Lower bounds from smaller clusters, for charges (+2, −3, −1, +2) of masses (5, 3, 2, 1) in a plane

Four point charges move in a continuous plane, with H = Σ pᵢ²/2mᵢ + Σᵢ<ⱼ qᵢqⱼ/rᵢⱼ and ħ = 1. Particles 1 to 4 have charges +2, −3, −1, +2 and masses 5, 3, 2, 1. E is the bottom of the spectrum, at zero total momentum. Labels such as 12 name groups of particles. Bound E by splitting H.

Bounds are rounded outwards (lower ones down, upper ones up). Gaps, and percentages of them, come from the printed numbers.

If H is split into pieces, E is at least the sum of their ground energies. An attraction −g/r with kinetic energy νk²/2, where the momentum k is conjugate to the separation, has the ground energy −2g²/ν. An isolated pair has ν = 1/mᵢ + 1/mⱼ:
attracting pairs | g | ν | energy alone
12 | 6 | 8/15 | −135
13 | 2 | 0.7 | −80/7
24 | 6 | 4/3 | −54
34 | 2 | 1.5 | −16/3

Drop the repulsions (14, 23) and divide each particle's kinetic energy equally among its attractions. Rounded down, the pairs get ν₁₂ = 4/15; ν₁₃ = 0.35; ν₂₄ = 2/3; ν₃₄ = 0.75, so E ≥ −2[36/(4/15) + 4/0.35 + 36/(2/3) + 4/0.75] ≥ −411.53. Better, particle 1 gives all to 12; 2 gives all to 12; 3 gives 0.6 to 13 and 0.4 to 34; 4 gives 0.9 to 24 and 0.1 to 34. Then ν₁₂ = 8/15; ν₁₃ = ν₃₄ = 0.3; ν₂₄ = 0.9, and E ≥ −2[36/(8/15) + 2 × 4/0.3 + 36/0.9] ≥ −268.34.

At zero total momentum p₁ can be eliminated, and any combination Σcₙpₙ with cⱼ − cᵢ = 1 (and c₁ = 0) is conjugate to the separation of i and j. A semidefinite program picks
k₁₂ = p₂ + 0.374p₃ + 0.552p₄, ν₁₂ = 0.521
k₁₃ = 0.06p₂ + p₃ + 0.169p₄, ν₁₃ = 0.432
k₂₄ = −0.094p₂ + 0.142p₃ + 0.906p₄, ν₂₄ = 1.137
k₃₄ = 0.02p₂ − 0.574p₃ + 0.426p₄, ν₃₄ = 0.52
To three decimals, Σνk² is 0.533p₂² + 0.699p₃² + 1.199p₄² + 0.399p₂·p₃ + 0.399p₂·p₄ + 0.399p₃·p₄, and twice the kinetic energy is 0.533p₂² + 0.7p₃² + 1.2p₄² + 0.4p₂·p₃ + 0.4p₂·p₄ + 0.4p₃·p₄. Unrounded, the latter minus the former is positive semidefinite. So E ≥ −2[36/0.521 + 4/0.432 + 36/1.137 + 4/0.52] ≥ −235.43.

A triple can also keep part of a repulsion. Each takes a positive part of the kinetic form, which fixes its three ν (rounded here, with their shares of the isolated values; the rest of each is spent in triples that lack that pair). Its energy is at least inf (hφ)/φ for its Hamiltonian h and any φ > 0 (Barta). Here log φ is a polynomial of 255 terms in compactified distances, and Bernstein expansions verify the infimum. With optimized shares:
123: potential −1.68/r₁₂ − 2/r₁₃ + 2.07/r₂₃, with ν₁₂ = 0.1500 (28%), ν₁₃ = 0.3022 (43%), ν₂₃ = 0.1635 (20%). Its pair 12 alone would have −37.63, and the triple is above −37.868.
124: potential −4.32/r₁₂ − 5.16/r₂₄ + 4/r₁₄, with ν₁₂ = 0.3833 (72%), ν₂₄ = 0.9678 (73%), ν₁₄ = 0.7417 (62%). Its pair 12 alone would have −97.38, and the triple is above −103.990.
234: potential −0.84/r₂₄ − 2/r₃₄ + 0.93/r₂₃, with ν₂₄ = 0.3545 (27%), ν₃₄ = 1.1133 (74%), ν₂₃ = 0.2848 (34%). Its pair 34 alone would have −7.186, and the triple is above −8.402.
No attraction goes to 134. So E ≥ −37.868 − 103.990 − 8.402 ≥ −150.26.

From above, 200 correlated Gaussians give E ≤ −147.20, in ball arithmetic. Relative to that energy:
pieces | E ≥ | gap | seconds
pairs, equal shares | −411.53 | 180% | –
pairs, tuned shares | −268.34 | 82% | –
pairs, mixed momenta | −235.43 | 60% | 0.04
triples | −150.26 | 2.1% | 110
Thus −150.26 ≤ E ≤ −147.20, from the row for triples. Triples close 97% of the gap that pairs leave.

The rest is uncertified. The triples' own trial energies add up to −149.24, so up to about 33% of their gap comes from bounding them, and the rest from the splitting. With the repulsions dropped, the best triples would give about −231. In the Gaussian state the repulsion is 31.0 (14) and 11.8 (23), or 49% of the pairs' gap of 88.23. Each triple's mean in that state exceeds its bound. The last column is the loss, relative to |E|, of the best splitting without that triple and its copies.
triple | mean | excess, over all copies | loss without it
123 | −36.826 | 1.042 | 6.3%
124 | −102.880 | 1.110 | 32%
234 | −7.502 | 0.900 | 3.2%

The relaxations' optimal ⟨1/r⟩, beside the Gaussian state's:
pairs | coupling | pairs' optimum | triples' optimum | Gaussians
12 | −6 | 46.1 | 44 | 44.2
13 | −2 | 18.5 | 5.3 | 4.09
14 | +4 | dropped | 7.7 | 7.76
23 | +3 | dropped | 4.2 | 3.93
24 | −6 | 21.1 | 9.5 | 9.02
34 | −2 | 15.4 | 6.2 | 4.92